V²¹⁺, 1s2p ³P°: a two-sided bound from the variance of an open-shell trial state

Electrons 1 and 2 move around a fixed nucleus of charge 23. Their distances from it are a and b, and from each other u, and ∇ acts on the coordinates of both. E is the lowest level with orbital angular momentum 1 and odd parity whose spatial part is antisymmetric in 1 and 2. In units of 1/23 bohr and 529 hartree
  H = −∇²/2 + V, with V = −1/a − 1/b + 1/(23u).
The task is to bound E from both sides, without a basis set.

The configurations are |a − b| ≤ u ≤ a + b. The cosines of the triangle's angles at 1, 2 and the nucleus are c₁ = (a² + u² − b²)/(2au), c₂ = (b² + u² − a²)/(2bu) and c = (a² + b² − u²)/(2ab). States of this symmetry can be taken to be ψ = z₁F(a, b, u) − z₂F(b, a, u), where z₁ and z₂ are the electrons' z coordinates. With Δ = ∇²,
  |∇a|² = 1, |∇b|² = 1, |∇u|² = 2, ∇a·∇b = 0, ∇a·∇u = c₁, ∇b·∇u = c₂, Δa = 2/a, Δb = 2/b, Δu = 4/u.
Hψ has the same form, with F replaced by
  VF − ΔF/2 − (∂F/∂a)/a − (∂/∂u)(F(a, b, u) + F(b, a, u))/u.

Let E₊ be the next level of this symmetry, or the start of its continuum if there is none. On these states (H − E)(H − E₊) ≥ 0, as no level lies between. For a trial state with ⟨H⟩ < E₊ and variance σ² = ⟨H²⟩ − ⟨H⟩², that gives
  ⟨H⟩ − σ²/(E₊ − ⟨H⟩) ≤ E ≤ ⟨H⟩ (Temple's inequality).
E₊ may be replaced by a proved lower bound that is still above ⟨H⟩, but not by a variational estimate, which is too high. So first bound E₊ from below.

Leaving out the repulsion can only lower each level. In what is left, K = −∇²/2 − 1/a − 1/b, the electrons move independently in hydrogen-like orbitals of energy −1/(2n²). Its lowest states of this symmetry are 1s2p, 1s3p, 1s4p and so on, so this alone gives E₊ ≥ −5/9 ≈ −0.556. From here on, proved bounds are rounded outwards at each step, starting from unrounded values. The final window comes from the printed bounds, as does its share of the binding energy, which is rounded up.

To keep part of the repulsion, use Bazley's projection. For orthonormal states |i⟩ and the matrix U with entries ⟨i|u|j⟩, Cauchy–Schwarz gives 1/u ≥ Σ|i⟩(U⁻¹)ᵢⱼ⟨j|. Take the N lowest states of K. Then H is above an operator that is K + U⁻¹/23 on their span, and K on the rest.
  state | level of K | its row of U, up to the diagonal
  1s2p | −5/8 | 5.3814
  1s3p | −5/9 | −1.6502, 12.6368
E₊ is at least the smaller of the N × N matrix's second eigenvalue and the first level of K that is left out.
  N | second eigenvalue | first level left out
  2 | −0.552 | −0.532
With the exact U, N = 2 proves E₊ ≥ −0.552.

Now take F = P exp(−S), with S = αa + βb, where α < β, so that electron 1 is the outer one. Then
  VF − ΔF/2 = (WP + ∇S·∇P − ΔP/2) exp(−S), with W = V + ΔS/2 − |∇S|²/2 = (α − 1)/a + (β − 1)/b + 1/(23u) − α²/2 − β²/2.
The variance is the squared norm of (H − ⟨H⟩)ψ for a normalized ψ. Minimizing σ² itself can drift to the higher, more diffuse levels, where it is smaller. A large variational calculation, which is no part of the proof, puts E near e = −0.615 (computed), so minimize ⟨(H − e)²⟩ = σ² + (⟨H⟩ − e)² instead.
Each round shows how much of the variance lies in a few regions, which are set from that calculation, but chooses its term by scanning a fixed list of 35 terms for P. Any that push α too low or above 0.94β are set aside. The best of the rest, one of the next four and a few drawn at random are shortlisted and optimized more precisely, and the best of them is kept. The tables leave out near-ties with it. For each state that is kept, P is optimized again after S is rounded. These rounds are only computed, and the last state is then treated rigorously.

The outer orbital has no radial nodes, so start with S = 0.487a + 0.9995b and P = 1.
Then ⟨H⟩ ≈ −0.615306 and σ² ≈ 1.3×10⁻⁵. Temple's correction is about 1.3×10⁻⁵/0.063 ≈ 2.1×10⁻⁴.

Round 1. Of six regions, which may overlap, those with the most variance are:
  region | probability | share of σ²
  u < 2.5 | 7% | 62%
  max(a, b) < 2.5 | 9% | 43%
  c > 0.8 | 8% | 43%
Some shortlisted terms have these values of ∇S·∇g − Δg/2:
  g = b²/(1 + a + b): −3/(1 + a + b) + 2βb/(1 + a + b) + b²/(a(1 + a + b)²) + 3b/(1 + a + b)² − αb²/(1 + a + b)² − βb²/(1 + a + b)² − 2b²/(1 + a + b)³
  g = a³: 3αa² − 6a
  g = u/(2 + u): −2/(u(2 + u)) + αc₁/(2 + u) + βc₂/(2 + u) + 4/(2 + u)² − αuc₁/(2 + u)² − βuc₂/(2 + u)² − 2u/(2 + u)³
With all the parameters optimized again for each shortlisted term:
  term | its coefficient | ⟨(H − e)²⟩
  b²/(1 + a + b) | 0.0098 | 1.06×10⁻⁵
  b(a² + b² − u²)/(1 + a + b)³ | −0.071 | 8.00×10⁻⁶
  a³ | 0.000045 | 1.25×10⁻⁵
  u/(2 + u) | 0.047 | 4.07×10⁻⁶
Keep u/(2 + u). Rounded, S = 0.49a + 0.9998b and P = 1 + 0.05u/(2 + u).
Then ⟨H⟩ ≈ −0.6153103 and σ² ≈ 4.0×10⁻⁶. Temple's correction is about 4.0×10⁻⁶/0.063 ≈ 6.3×10⁻⁵.

Round 2. Of six regions, which may overlap, those with the most variance are:
  region | probability | share of σ²
  u < 2.5 | 7% | 40%
  max(a, b) < 2.5 | 9% | 35%
  c > 0.8 | 8% | 18%
Some shortlisted terms have these values of ∇S·∇g − Δg/2:
  g = ab: −a/b − b/a + αb + βa
  g = b/(1 + a + b)²: −1/(b(1 + a + b)²) + β/(1 + a + b)² + 4/(1 + a + b)³ + 2b/(a(1 + a + b)³) − 2αb/(1 + a + b)³ − 2βb/(1 + a + b)³ − 6b/(1 + a + b)⁴
  g = b²/(1 + a + b)²: −3/(1 + a + b)² + 2βb/(1 + a + b)² + 2b²/(a(1 + a + b)³) + 6b/(1 + a + b)³ − 2αb²/(1 + a + b)³ − 2βb²/(1 + a + b)³ − 6b²/(1 + a + b)⁴
  g = u³: −12u + 3αu²c₁ + 3βu²c₂
  g = a²: 2αa − 3
  g = a²b: −a²/b − 3b + 2αab + βa²
With all the parameters optimized again for each shortlisted term:
  term | its coefficient | ⟨(H − e)²⟩
  ab | −0.00014 | 3.97×10⁻⁶
  b/(1 + a + b)² | no gain (meaning under about 1%)
  b²/(1 + a + b)² | 0.034 | 3.13×10⁻⁶
  u³ | 0.0000067 | 3.76×10⁻⁶
  a² | 0.0010 | 2.47×10⁻⁶
  a²b | no gain
Keep a². Rounded, S = 0.495a + 0.9998b and P = 1 + 0.05u/(2 + u) + 0.001a².
Then ⟨H⟩ ≈ −0.6153213 and σ² ≈ 2.4×10⁻⁶. Temple's correction is about 2.4×10⁻⁶/0.063 ≈ 3.8×10⁻⁵.

Round 3. Of six regions, which may overlap, those with the most variance are:
  region | probability | share of σ²
  u < 2.5 | 6% | 40%
  max(a, b) < 2.5 | 9% | 37%
  c > 0.8 | 8% | 23%
Some shortlisted terms have these values of ∇S·∇g − Δg/2:
  g = b³/(1 + a + b)²: −6b/(1 + a + b)² + 3βb²/(1 + a + b)² + 2b³/(a(1 + a + b)³) + 8b²/(1 + a + b)³ − 2αb³/(1 + a + b)³ − 2βb³/(1 + a + b)³ − 6b³/(1 + a + b)⁴
  g = 1/(1 + a + b): 1/(a(1 + a + b)²) + 1/(b(1 + a + b)²) − α/(1 + a + b)² − β/(1 + a + b)² − 2/(1 + a + b)³
  g = u: −2/u + αc₁ + βc₂
  g = abu: −2ab/u − au/b − bu/a − ac₂ − bc₁ + αbu + βau + αabc₁ + βabc₂
With all the parameters optimized again for each shortlisted term:
  term | its coefficient | ⟨(H − e)²⟩
  b³/(1 + a + b)² | 0.013 | 1.50×10⁻⁶
  b²/(1 + a + b)² | 0.023 | 2.08×10⁻⁶
  1/(1 + a + b) | no gain
  u | 0.0019 | 1.74×10⁻⁶
  abu | no gain
Keep b³/(1 + a + b)². Rounded, S = 0.493a + b and P = 1 + 0.04u/(2 + u) + 0.0008a² + 0.013b³/(1 + a + b)².
Then ⟨H⟩ ≈ −0.6153230 and σ² ≈ 1.4×10⁻⁶. Temple's correction is about 1.4×10⁻⁶/0.063 ≈ 2.2×10⁻⁵.

Round 4. Of six regions, which may overlap, those with the most variance are:
  region | probability | share of σ²
  u < 2.5 | 6% | 42%
  max(a, b) < 2.5 | 9% | 29%
  c > 0.8 | 8% | 28%
Some shortlisted terms have these values of ∇S·∇g − Δg/2:
  g = a² + b² − u²: 2αa + 2βb − 2αuc₁ − 2βuc₂
  g = a²u: −2a²/u − 3u − 2ac₁ + 2αau + αa²c₁ + βa²c₂
With all the parameters optimized again for each shortlisted term:
  term | its coefficient | ⟨(H − e)²⟩
  b(a² + b² − u²)/(1 + a + b)³ | −0.028 | 9.13×10⁻⁷
  a² + b² − u² | −0.000064 | 1.35×10⁻⁶
  a³ | −0.000052 | 1.34×10⁻⁶
  a²u | no gain
  (a − b)/(2 + u) | no gain
Keep b(a² + b² − u²)/(1 + a + b)³. Rounded, S = 0.493a + 1.0001b and P = 1 + 0.034u/(2 + u) + 0.0009a² + 0.012b³/(1 + a + b)² − 0.03b(a² + b² − u²)/(1 + a + b)³.
Then ⟨H⟩ ≈ −0.61532299 and σ² ≈ 8.2×10⁻⁷. Temple's correction is about 8.2×10⁻⁷/0.063 ≈ 1.3×10⁻⁵.

Round 5. Of six regions, which may overlap, those with the most variance are:
  region | probability | share of σ²
  u < 2.5 | 6% | 46%
  max(a, b) < 2.5 | 9% | 34%
  c > 0.8 | 8% | 30%
Some shortlisted terms have these values of ∇S·∇g − Δg/2:
  g = u²: −6 + 2αuc₁ + 2βuc₂
With all the parameters optimized again for each shortlisted term:
  term | its coefficient | ⟨(H − e)²⟩
  a³ | −0.000057 | 7.22×10⁻⁷
  u² | 0.000017 | 9.03×10⁻⁷
  bu/(1 + a + b)² | 0.0060 | 8.60×10⁻⁷
  u | 0.00067 | 8.49×10⁻⁷
Keep a³. Rounded, S = 0.495a + 1.0001b and P = 1 + 0.034u/(2 + u) + 0.0016a² + 0.012b³/(1 + a + b)² − 0.03b(a² + b² − u²)/(1 + a + b)³ − 0.000055a³.
Then ⟨H⟩ ≈ −0.61532450 and σ² ≈ 6.2×10⁻⁷. Temple's correction is about 6.2×10⁻⁷/0.063 ≈ 9.8×10⁻⁶.

Round 6. Of six regions, which may overlap, those with the most variance are:
  region | probability | share of σ²
  u < 2.5 | 6% | 51%
  max(a, b) < 2.5 | 9% | 33%
  c > 0.8 | 8% | 39%
Some shortlisted terms have these values of ∇S·∇g − Δg/2:
  g = b²: 2βb − 3
With all the parameters optimized again for each shortlisted term:
  term | its coefficient | ⟨(H − e)²⟩
  b² | −0.00031 | 6.55×10⁻⁷
  u/(1 + a + b)² | −0.0057 | 6.82×10⁻⁷
  u | 0.00061 | 6.69×10⁻⁷
  a² + b² − u² | −0.000027 | 6.99×10⁻⁷
Keep b². Rounded, S = 0.494a + b and P = 1 + 0.032u/(2 + u) + 0.0014a² + 0.016b³/(1 + a + b)² − 0.03b(a² + b² − u²)/(1 + a + b)³ − 0.00005a³ − 0.0003b².
Then ⟨H⟩ ≈ −0.61532461 and σ² ≈ 5.6×10⁻⁷. Temple's correction is about 5.6×10⁻⁷/0.063 ≈ 8.9×10⁻⁶.

Round 7. Of six regions, which may overlap, those with the most variance are:
  region | probability | share of σ²
  u < 2.5 | 6% | 55%
  max(a, b) < 2.5 | 9% | 34%
  c > 0.8 | 8% | 39%
Some shortlisted terms have these values of ∇S·∇g − Δg/2:
  g = 1/(1 + a + b)²: 2/(a(1 + a + b)³) + 2/(b(1 + a + b)³) − 2α/(1 + a + b)³ − 2β/(1 + a + b)³ − 6/(1 + a + b)⁴
  g = a: α − 1/a
With all the parameters optimized again for each shortlisted term:
  term | its coefficient | ⟨(H − e)²⟩
  1/(1 + a + b)² | 0.0048 | 6.42×10⁻⁷
  a | −0.038 | 5.87×10⁻⁷
  b²/(1 + a + b) | −0.0017 | 6.45×10⁻⁷
  a² + b² − u² | −0.000025 | 6.34×10⁻⁷
  (a − b)²/(1 + a + b)² | no gain
  u³ | 0.0000011 | 6.49×10⁻⁷
Keep a. Rounded, S = 0.46a + 0.9999b and P = 1 + 0.03u/(2 + u) + 0.0016a² + 0.015b³/(1 + a + b)² − 0.027b(a² + b² − u²)/(1 + a + b)³ − 0.00005a³ − 0.0003b² − 0.034a.
Then ⟨H⟩ ≈ −0.61532455 and σ² ≈ 5.0×10⁻⁷. Temple's correction is about 5.0×10⁻⁷/0.063 ≈ 7.9×10⁻⁶.
One more round still finds a gain, but only seven were planned, so stop here.

For the last state kept, quadrature with rigorous error bounds gives ⟨H⟩ ≈ −0.615324546 and σ² ≤ 4.97×10⁻⁷. Temple's correction is at most 4.97×10⁻⁷/0.0633 ≤ 7.86×10⁻⁶, which proves −0.61533241 ≤ E ≤ −0.61532454.

The window is 7.9×10⁻⁶ wide, at most 6.9×10⁻⁵ of the binding energy below the continuum at −0.5. For comparison, the large variational calculation gives E ≈ −0.61533 (computed).